A donor off centre in a square quantum well

An electron between hard walls at z = 0 and 0.5 has H = ½p² − 1/r, with r measured from z = 0.125 on the axis, in effective atomic units. In the continuum, enclose E, the third level with L_z = 0, measured from 2π².

Bounds are rounded outwards (lower ones down, upper ones up), with the costs Δ rounded down, and θ and the lowest K up. Percentages come from the printed bounds, and the one after “at most” is rounded up.

With ρ the distance in the plane, 1/r ≤ 1/ρ gives the two-dimensional level n = 5/2, E ≥ −2/25.

Subband n is sin(nπz/0.5). The next six subbands, 2, 3, 4, 5, 6 and 7, cost 3, 8, 15, 24, 35 and 48 times 2π² more than the lowest, or at least Δ = 59.2, 157, 296, 473, 690 and 947. Hydrogen's ground state gives ⟨1/r⟩ ≤ √(2⟨K⟩) for the whole kinetic energy K. The ratio of that bound to K's excess over the threshold falls as K grows. So in the higher subbands it is greatest at their lowest K, about 79, where it's √158/59.2 ≤ θ = 0.22. So 0.78Δ is left after the attraction. Let V(ρ) be the elements of 1/r from the lowest subband, with V₁ the diagonal one. Keeping that subband alone, the planar well of depth V₁ bounds E from above. Completing a square with each higher subband's remaining cost gives the deeper well W = V₁ + ΣV²/(0.78Δ), which bounds it from below. The table shows three of the V. Its W sums five, unrounded, and charges the rest of the variance to the sixth Δ.
ρ | 1/ρ | V₁ | V to 2 | V to 3 | V to 4 | variance of 1/r | W | 1/ρ + 0.0001
0.02 | 50.0 | 12.8 | 9.1 | 3.4 | −1.3 | 130 | 14.7 | 50.0
0.04 | 25.0 | 10.0 | 5.6 | 1.4 | −0.98 | 40 | 10.7 | 25.0
0.1 | 10.0 | 6.51 | 2.1 | 0.0025 | −0.36 | 4.6 | 6.61 | 10.0
0.2 | 5.00 | 4.15 | 0.66 | −0.13 | −0.062 | 0.45 | 4.15 | 5.00
0.5 | 2.00 | 1.92 | 0.075 | −0.027 | 0.0018 | 0.0064 | 1.92 | 2.00
1 | 1.00 | 0.989 | 0.011 | −0.0043 | 6.8e-4 | 1.3e-4 | 0.989 | 1.00
2 | 0.500 | 0.499 | 0.0014 | −5.8e-4 | 1.1e-4 | 2.3e-6 | 0.499 | 0.500
5 | 0.200 | 0.200 | 9.0e-5 | −3.8e-5 | 7.1e-6 | 9.6e-9 | 0.200 | 0.200
10 | 0.100 | 0.100 | 1.1e-5 | −4.7e-6 | 9.0e-7 | 1.5e-10 | 0.100 | 0.100
30 | 0.0333 | 0.0333 | 4.2e-7 | −1.8e-7 | 3.3e-8 | 2.1e-13 | 0.0333 | 0.0334
The last column is proved to exceed W, so E ≥ −0.0001 − 1²/(2·2.5²) ≥ −0.0801, which gains nothing. The mean squared separation along z is 0.25·(7/48 − 0.5/π²) ≈ 0.0238, so far out V₁ ≈ 1/ρ − 0.0119/ρ³.

Fine staircases put V₁'s level between −0.072039 and −0.071971, so E ≤ −0.071971. All the V² add up to the variance of 1/r in the lowest subband, so W's sum can stop after a few terms, with the remainder charged to the next Δ:
terms | next Δ | lower | gap/binding | seconds
0 | 59.2 | −0.072361 | 0.54% | 0.7
1 | 157 | −0.072289 | 0.44% | 0.7
2 | 296 | −0.072272 | 0.42% | 0.7
3 | 473 | −0.072265 | 0.41% | 0.7
5 | 947 | −0.072261 | 0.40% | 0.7
So one subband misses at most 0.41% of the binding energy, which is taken at the upper bound. The staircases' own error is 23% of the last gap.

The one-subband state has ⟨ρ⟩ ≈ 10.5 and ⟨V₁⟩ ≈ 0.139, and ⟨V²⟩/Δ is 0.0094/59.2 ≈ 1.6e-4 for 2, 7.7e-4/157 ≈ 4.9e-6 for 3, 2.2e-4/296 ≈ 7.4e-7 for 4, 0.0010/473 ≈ 2.1e-6 for 5 and 9.0e-4/690 ≈ 1.3e-6 for 6 (uncertified).

Scaling the whole geometry, with each E measured from its own subband:
width | θ | lower | upper | gap/binding
0.15 | 0.064 | −0.0766060 | −0.0765448 | 0.080%
0.3 | 0.13 | −0.074403 | −0.074269 | 0.18%
0.4 | 0.18 | −0.073247 | −0.073044 | 0.28%
0.5 | 0.22 | −0.072261 | −0.071971 | 0.40%
0.6 | 0.26 | −0.071408 | −0.071012 | 0.56%